Supersymmetric fermions on a graph of six sites and nine bonds

Spinless fermions may not occupy both ends of a bond, and the bonds are 1–2, 2–3, 2–4, 2–5, 2–6, 3–4, 3–6, 4–5, 5–6. Pᵢ projects on the states with all neighbours of i empty, and H = Σᵢ λᵢ²Pᵢ + Σ λᵢλⱼ(Pᵢc†ᵢcⱼPⱼ + h.c.), the second sum over bonds. Find the lowest eigenvalue E₀, and the particle numbers N at which it occurs, for
  (a) λ = (1, 1, 1, 1, 1, 1)
  (b) λ = (1, 2, 3, 3, 3, 3)
  (c) λ = (3, 1, 3, 3, 3, 3)
  (d) λ = (1, 2, 2, 2, 1, 1)

(a) Q = Σ λᵢcᵢPᵢ has Q² = 0 and QQ† + Q†Q = H. So H ≥ 0, and Q pairs every state of positive energy with one of the other parity. Counting configurations by N gives Witten's index 1 − 6 + 6 − 2 = −1, so E₀ = 0. With kets listing the occupied sites, created in ascending order, Q|i⟩ = λᵢ|∅⟩ and
  Q|13⟩ = −|1⟩ + |3⟩; Q|14⟩ = −|1⟩ + |4⟩; Q|15⟩ = −|1⟩ + |5⟩; Q|16⟩ = −|1⟩ + |6⟩; Q|35⟩ = −|3⟩ + |5⟩; Q|46⟩ = −|4⟩ + |6⟩
  Q|135⟩ = |13⟩ − |15⟩ + |35⟩; Q|146⟩ = |14⟩ − |16⟩ + |46⟩
On N = 1 to 3, Q has the ranks 1, 4, 2, whatever the λ, as rescaling each ket by the product of its λᵢ shows. A sector has as many zero-energy states as configurations, minus the ranks of Q into it and out of it. At N = 1 the number of zero-energy states is 6 − 1 − 4 = 1, namely |1⟩ − 5|2⟩ + |3⟩ + |4⟩ + |5⟩ + |6⟩. On that state Q gives the coefficients 1 − 5 + 1 + 1 + 1 + 1 on |∅⟩, and Q† gives −1 + 1 on |13⟩, −1 + 1 on |14⟩, −1 + 1 on |15⟩, −1 + 1 on |16⟩, −1 + 1 on |35⟩, −1 + 1 on |46⟩. All these sums vanish. So E₀ = 0, and it occurs only at N = 1.

(b) Now
  Q|13⟩ = −3|1⟩ + |3⟩; Q|14⟩ = −3|1⟩ + |4⟩; Q|15⟩ = −3|1⟩ + |5⟩; Q|16⟩ = −3|1⟩ + |6⟩; Q|35⟩ = −3|3⟩ + 3|5⟩; Q|46⟩ = −3|4⟩ + 3|6⟩
  Q|135⟩ = 3|13⟩ − 3|15⟩ + |35⟩; Q|146⟩ = 3|14⟩ − 3|16⟩ + |46⟩
On N = 1 to 3, Q has the ranks 1, 4, 2. At N = 1 the number of zero-energy states is 6 − 1 − 4 = 1, namely 2|1⟩ − 37|2⟩ + 6|3⟩ + 6|4⟩ + 6|5⟩ + 6|6⟩. On that state Q gives the coefficients 2 − 74 + 18 + 18 + 18 + 18 on |∅⟩, and Q† gives −6 + 6 on |13⟩, −6 + 6 on |14⟩, −6 + 6 on |15⟩, −6 + 6 on |16⟩, −18 + 18 on |35⟩, −18 + 18 on |46⟩. All these sums vanish. So E₀ = 0, and it occurs only at N = 1.

(c) Now
  Q|13⟩ = −3|1⟩ + 3|3⟩; Q|14⟩ = −3|1⟩ + 3|4⟩; Q|15⟩ = −3|1⟩ + 3|5⟩; Q|16⟩ = −3|1⟩ + 3|6⟩; Q|35⟩ = −3|3⟩ + 3|5⟩; Q|46⟩ = −3|4⟩ + 3|6⟩
  Q|135⟩ = 3|13⟩ − 3|15⟩ + 3|35⟩; Q|146⟩ = 3|14⟩ − 3|16⟩ + 3|46⟩
On N = 1 to 3, Q has the ranks 1, 4, 2. At N = 1 the number of zero-energy states is 6 − 1 − 4 = 1, namely |1⟩ − 15|2⟩ + |3⟩ + |4⟩ + |5⟩ + |6⟩. On that state Q gives the coefficients 3 − 15 + 3 + 3 + 3 + 3 on |∅⟩, and Q† gives −3 + 3 on |13⟩, −3 + 3 on |14⟩, −3 + 3 on |15⟩, −3 + 3 on |16⟩, −3 + 3 on |35⟩, −3 + 3 on |46⟩. All these sums vanish. So E₀ = 0, and it occurs only at N = 1.

(d) Now
  Q|13⟩ = −2|1⟩ + |3⟩; Q|14⟩ = −2|1⟩ + |4⟩; Q|15⟩ = −|1⟩ + |5⟩; Q|16⟩ = −|1⟩ + |6⟩; Q|35⟩ = −|3⟩ + 2|5⟩; Q|46⟩ = −|4⟩ + 2|6⟩
  Q|135⟩ = |13⟩ − 2|15⟩ + |35⟩; Q|146⟩ = |14⟩ − 2|16⟩ + |46⟩
On N = 1 to 3, Q has the ranks 1, 4, 2. At N = 1 the number of zero-energy states is 6 − 1 − 4 = 1, namely 2|1⟩ − 11|2⟩ + 4|3⟩ + 4|4⟩ + 2|5⟩ + 2|6⟩. On that state Q gives the coefficients 2 − 22 + 8 + 8 + 2 + 2 on |∅⟩, and Q† gives −4 + 4 on |13⟩, −4 + 4 on |14⟩, −2 + 2 on |15⟩, −2 + 2 on |16⟩, −4 + 4 on |35⟩, −4 + 4 on |46⟩. All these sums vanish. So E₀ = 0, and it occurs only at N = 1.